Stark shift of 3-methylenecyclopentene at 40 kV/cm

Treat 3-methylenecyclopentene (SMILES C=C1C=CCC1) as a rigid rotor with principal axes a, b and c, ignoring nuclear spin. Its calculated dipole (B3LYP/def2-SVPD) is 0.81 D along the a axis and 0.25 D along the b axis. With no angular momentum about the field, a state is a function of the field's direction n = (x, y, z) in the frame (a, b, c). In GHz, with its rounded rotational constants, a coupling of 0.5034 per D·kV/cm and L = −i n×∇ on the unit sphere,

H = 7.28 L_x² + 3.44 L_y² + 2.4 L_z² − 16.3x − 5y.

Bound its lowest eigenvalue E, and how well 40 kV/cm orients the dipole. All claims are about this model, not about experiment.

Bounds, including derived ones and any figure marked "at least", are rounded outwards (lower ones down, upper ones up), and the field term's minimum is rounded down. Gaps and percentages come from the printed bounds.

The field term alone gives E ≥ −17.0497. To use the kinetic energy, take Barta's bound E ≥ min Hψ/ψ with ψ = exp(k·n). The linear part of this local energy is (5.84k_x − 16.3)x + (9.68k_y − 5)y, when k_z = 0, and the rest is −7.28(n×k)_x² − 3.44(n×k)_y² − 2.4(n×k)_z². Cancelling the linear part, with k ≈ (2.79, 0.517, 0), proves E ≥ −28.8, worse than before. The better choice k = (1.3, 0.3, 0) has

Hψ/ψ ≈ −8.708x − 2.096y − 0.216x² + 1.872xy − 4.056y² − 6.469z².

Add 6.47(x² + y² + z² − 1), which is zero, and complete the squares:

6.254(x + 0.1497y − 0.6962)² + 2.274(y − 0.1743)² + 0.0012z² − 9.57.

Done in exact fractions, this gives E ≥ −9.58.

From above, k = (1.6, 0.36, 0) has |⟨n⟩| = coth 2|k| − 1/(2|k|) = 0.697958, with |k| = 1.64000, and energy (0.697958/1.64000)(2.92·1.6² + 4.84·0.36² − 16.3·1.6 − 5·0.36). Hence E ≤ −8.417.

For a convergent ladder, keep the spherical harmonics up to J, and within the rest replace the field term by its minimum, about −17.0497. That lowers H and leaves only shell J + 1 coupled; higher shells lie above 2.4(J + 2)(J + 3) − 17.0497. At J = 0 the coupled levels solve E = −16.3²/[3(−11.21 − E)] − 5²/[3(−7.37 − E)], the rest of shell 1 lies at −6.33, and the bound is the least of all these.

J | lower | Ritz (upper) | gap/|E| | time
0 | −17 | 0 | 201% | 9 ms
1 | −10.3 | −7.2 | 37% | 6 ms
2 | −8.53 | −8.38 | 1.8% | 6 ms
3 | −8.4703 | −8.4672 | 0.037% | 8 ms
4 | −8.469463 | −8.469430 | 0.00039% | 8 ms
5 | −8.4694571 | −8.4694568 | 3.5×10⁻⁶% | 9 ms

So the exponentials miss E by 13% from below and 0.62% from above, and the ladder passes them at J = 2 and J = 3. Second-order perturbation theory, −(16.3²/5.84 + 5²/9.68)/3 = −16.03, is too low by at least 7.5. Harmonic libration about the field, with quanta 9.046 and 11.34, gives half their sum less 17.0497, or −6.857, too high by at least 1.6. Taken alone, the dipole along a gives [−8.0831, −8.0830] and the dipole along b gives [−0.81347, −0.81346]; their sum is too low by at least 0.42.

E is concave in the field, and its slope against the relative field is −√(16.3² + 5²)⟨cos⟩, for the angle between dipole and field. At 39.6 and 40.4 kV/cm it is at least −8.35065 and −8.58854, against at most −8.46945 midway. So (−8.35065 + 8.46945)/0.01 ≤ √(16.3² + 5²)⟨cos⟩ ≤ (−8.46945 + 8.58854)/0.01, and for 3-methylenecyclopentene ⟨cos⟩ lies in [0.6967, 0.6985]. The last Ritz state has ⟨n⟩ = (0.683, 0.153, 0), uncertified, for a dipole along (0.956, 0.293, 0). The next eigenvalue of this H, 5.84 above E without a field, lies in [4.596737, 4.596743] by the last row's matrices, which is 13.0661 to 13.0663 above it.

Gaps and ratios use the printed bounds unless stated. Intermediate decimals and uncertified values are each rounded from full precision. The comparisons with E use the table's best bounds, which are tighter than the worked exponentials'.